Quantum Max Cut on a graph with 9 vertices and 15 edges

On 9 qubits, hᵢⱼ = (1 − SWAPᵢⱼ)/2 projects on a singlet. Bound the top eigenvalue λ of Σ hᵢⱼ over the 15 edges 1–2, 1–3, 1–4, 2–3, 2–4, 3–4, 3–8, 4–5, 5–6, 5–8, 6–7, 6–9, 7–8, 7–9, 8–9.

Bounds are rounded outwards (lower ones down, upper ones up). Percentages come from the printed bounds, and the share of λ that the matching achieves is rounded down.

Any state's score bounds λ from below. A maximum cut, {1,3,5,7,9} | {2,4,6,8}, misses 1–3, 2–4, 7–9, and scores 12/2 as a product state. Singlets on the matching 1–3, 4–5, 6–9, 7–8 leave 1/4 on the other edges, and score 4 + 11/4 = 6.75.

From above, a star of d edges has Σh ≤ (d+1)/2, so the positive parts of 2⟨h⟩ − 1 form a fractional matching. Its dual, yᵢ + yⱼ ≥ 1 with y = 1/2 on every vertex, gives λ ≤ (15 + 4.5)/2 = 9.75.

Squares of Hermitian operators are nonnegative, and expand by h² = h and {hᵢⱼ, hᵢₖ} = (hᵢⱼ + hᵢₖ − hⱼₖ)/2.
  (5 − 3(h₁₄ + h₂₄ + h₃₄) − h₄₅)² = 25 − 10.5(h₁₄ + h₂₄ + h₃₄) − 4.5(h₄₅ + h₁₂ + h₁₃ + h₂₃) − 1.5(h₁₅ + h₂₅ + h₃₅), weight 76
  (8 − 4h₄₅ − 5h₅₆ − 3h₅₈)² = 64 − 32h₄₅ − 37.5h₅₆ − 25.5h₅₈ − 10h₄₆ − 6h₄₈ − 7.5h₆₈, weight 14
  (10 − 6h₅₆ − 5(h₆₇ + h₆₉))² = 100 − 54h₅₆ − 47.5(h₆₇ + h₆₉) − 15(h₅₇ + h₅₉) − 12.5h₇₉, weight 5
  (9 − 4(h₃₈ + h₇₈ + h₈₉) − 2h₅₈)² = 81 − 36(h₃₈ + h₇₈ + h₈₉) − 20h₅₈ − 4(h₃₅ + h₅₇ + h₅₉) − 8(h₃₇ + h₃₉ + h₇₉), weight 22
  (3 − 2(h₁₂ + h₁₃ + h₂₃))² = 9 − 6(h₁₂ + h₁₃ + h₂₃), weight 76
  (3 − 2(h₆₇ + h₆₉ + h₇₉))² = 9 − 6(h₆₇ + h₆₉ + h₇₉), weight 93
The weighted sum is ≥ 0, with constant 76×25 + 14×64 + 5×100 + 22×81 + 76×9 + 93×9 = 6599. Dropping non-edges, each coefficient of −h should reach 797:
  1–2: 76×4.5 + 76×6 = 798
  1–3, 2–3: 76×4.5 + 76×6 = 798
  1–4, 2–4: 76×10.5 = 798
  3–4: 76×10.5 = 798
  3–8: 22×36 = 792, short by 5
  4–5: 76×4.5 + 14×32 = 790, short by 7
  5–6: 14×37.5 + 5×54 = 795, short by 2
  5–8: 14×25.5 + 22×20 = 797
  6–7, 6–9: 5×47.5 + 93×6 = 795.5, short by 1.5 each
  7–8, 8–9: 22×36 = 792, short by 5 each
  7–9: 5×12.5 + 22×8 + 93×6 = 796.5, short by 0.5
Since h ≤ 1, λ ≤ (6599 + 27.5)/797 < 8.3144.

Diagonalization certifies 7.87397 ≤ λ ≤ 7.87398. Measured from the lower end, the stars are 24% off and these squares 5.6%. At level k of a hierarchy, a semidefinite program finds the best sum of squares of degree-k polynomials in Paulis or swaps:
  Pauli level 1 (23 moments): λ ≤ 10.5001, 33% off
  swap level 1 (190 moments): λ ≤ 7.9408, 0.85% off
  Pauli level 2 (190 moments, 0.1 s): λ ≤ 7.8852, 0.14% off
  swap level 1 plus products of two edges (478 moments, 0.5 s): λ ≤ 7.87398, <0.001% off

Uncertified ⟨h⟩ at swap level 1 (in brackets, the top eigenstate), for one edge of each symmetry class: 0.90 (1.00) on 1–2, 0.30 (0.25) on 1–3, 0.30 (0.25) on 1–4, 0.72 (0.79) on 3–4, 0.62 (0.59) on 3–8, 0.67 (0.66) on 4–5, 0.67 (0.59) on 5–6, 0.59 (0.61) on 5–8, 0.62 (0.69) on 6–7, 0.59 (0.63) on 7–8, 0.18 (0.00) on 7–9. The relaxation puts 12.095 on the 36 pairs within {1…9}, where a total spin ≥ 1/2 allows (9 − 1)(9 + 3)/8 = 12. That constraint alone gives 7.9231, closing 26% of the gap.

Total spin 9/2 scores 0. For each lower total spin S, the top eigenvalue, and its bound from swap level 1 with ⟨hS²⟩ = S(S+1)⟨h⟩ imposed:
  S = 7/2, irrep [8,1], dimension 9 − 1 = 8: 3.074; bound 3.077
  S = 5/2, irrep [7,2], dimension 36 − 9 = 27: 5.398; bound 5.505
  S = 3/2, irrep [6,3], dimension 84 − 36 = 48: 6.991; bound 7.129
  S = 1/2, irrep [5,4], dimension 126 − 84 = 42: 7.874; bound 7.921
Only S = 1/2 has a bound reaching λ.

By the printed squares alone, the matching achieves 6.75/8.3144 ≥ 81.1% of λ.